Free energy of a spin-1 Heisenberg cluster of seven sites

Quantum spins a, b, c, d, e, f, g of size 1 have H = ΣJ S·S′ = a·b + a·d + a·f + a·g + b·c + c·d + c·e + c·f + 2 (d·e + e·f). With ħ and Boltzmann's constant 1, bound F = −T ln Z at T = 3.

Bounds are rounded outwards (lower ones down, upper ones up), and the gaps between them come from the printed numbers.

There are 3⁷ = 2187 states. With X = S(S + 1) = 2, the means mₙ of Hⁿ over them are m₁ = 0, m₂ = ΣJ²XX′/3 = (8×2² + 2×4×2²)/3 = 64/3 and, with two triangles, cde and cef, m₃ = (2/3)ΣΠ(JX) − ΣJ³XX′/6 = (2/3)(2×16) − 96/6 = 16/3. Exact integer traces give the next ones as 11600/9, 17240/27, 3144712/27, 4368560/81.

Adding angular momenta, a·(b + d + f + g) ≥ −5, c·(b + d + e + f) ≥ −5 and 2 e·(d + f) ≥ −6, so H ≥ −16. Parallel spins give the ceiling 12.

Z/2187 is the mean over the spectrum of φ(x) = exp(−(1/3)x), whose derivatives alternate in sign. A Gauss, Radau or Lobatto rule replaces the spectrum by a few weighted nodes with the same first K moments. It fixes none, one or both of those two ends as nodes, and the others are the roots of an orthogonal polynomial. By Hermite's remainder it overestimates Z if it has a node at −16, and otherwise underestimates it.
K = 2: Radau gives (1/13) φ(−16) + (12/13) φ(4/3) ≈ 15.933 + 0.592, so F ≥ −31.486.
   Radau gives (27/31) φ(−16/9) + (4/31) φ(12) ≈ 1.5753 + 0.0024, so F ≤ −24.438.
K = 3: Lobatto gives 0.034536 φ(−16) + 0.8804 φ(−17/32) + (716/8421) φ(12) ≈ 7.153 + 1.051 + 0.002, so F ≥ −29.386.
   Gauss, from the roots of 12x² − 3x − 256, gives 0.5135 φ((3 − √12297)/24) + 0.4865 φ((3 + √12297)/24) ≈ 2.298 + 0.100, so F ≤ −25.694.
K = 4: Radau, from the roots of 537x² − 1539x − 9583, gives 0.01228 φ(−16) + 0.6305 φ(−3.028) + 0.3572 φ(5.894) ≈ 2.544 + 1.730 + 0.050, so F ≥ −27.464.
   Radau, from the roots of 1077x² + 3945x − 15484, gives 0.32831 φ(−6.0423) + 0.63161 φ(2.3794) + 0.040076 φ(12) ≈ 2.460 + 0.286 + 0.001, so F ≤ −26.102.
K = 5: Lobatto, from the roots of 295662x² + 355334x − 4637295, gives 0.005947 φ(−16) + 0.4432 φ(−4.607) + 0.5205 φ(3.405) + 0.03036 φ(12) ≈ 1.232 + 2.058 + 0.167 + 0.001, so F ≥ −26.793.
   Gauss, from the roots of 33714x³ − 8202x² − 2034837x − 4832, gives 0.17942 φ(−7.6470) + 0.64654 φ(−0.0023747) + 0.1740 φ(7.893) ≈ 2.2956 + 0.6471 + 0.0125, so F ≤ −26.321.
K = 6: Radau, from the roots of x³ − 3.7026x² − 50.442x + 61.590, gives 0.0028899 φ(−16) + 0.27847 φ(−6.1422) + 0.5956 φ(1.154) + 0.12306 φ(8.691) ≈ 0.5986 + 2.1575 + 0.4054 + 0.0068, so F ≥ −26.531.
   Radau, from the roots of x³ + 5.4743x² − 39.413x − 82.345, gives 0.1019 φ(−8.871) + 0.5579 φ(−1.790) + 0.3199 φ(5.186) + 0.02028 φ(12) ≈ 1.961 + 1.013 + 0.057 + 0.0004, so F ≤ −26.397.

Twenty traces took 4 s. Gaps are relative to −T ln 2187 − F, which is 3.36 at the last row's midpoint, and K = 11 is skipped.
K | F ≥ | F ≤ | gap
6 | −26.531 | −26.397 | 4.0%
7 | −26.458 | −26.423 | 1.0%
8 | −26.4398 | −26.4315 | 0.25%
9 | −26.4352 | −26.4333 | 0.057%
10 | −26.43422 | −26.43386 | 0.011%
12 | −26.433983 | −26.433971 | 0.00036%
13 | −26.4339760 | −26.4339743 | 5.1×10⁻⁵%
For the lower bound at K = 6, the bond-by-bond floor −24 gives −26.800, and the floor −13.63 from a certified diagonalization gives −26.488.

The susceptibility has χT = tr M²e^(−H/T)/Z, with M = ΣSᶻ. The same rules bound that trace, on the spectrum weighted by M², and it is divided by the opposite bound on Z. The mean of M² over all states is ΣX/3 = 14/3, that of M²H is (2/9)ΣJXX′ = 32/3, and higher powers of H give 3488/27, 2224/3, 252368/27, 17634272/243. With K = 12:
T | F ≥ | F ≤ | χT ≥ | χT ≤
12 | −93.165 | −93.164 | 3.876 | 3.877
6 | −47.883 | −47.882 | 3.260 | 3.261
3 | −26.434 | −26.433 | 2.405 | 2.406
3/2 | −17.562 | −17.554 | 1.52 | 1.55
3/4 | −15.17 | −14.68 | 0.46 | 2.35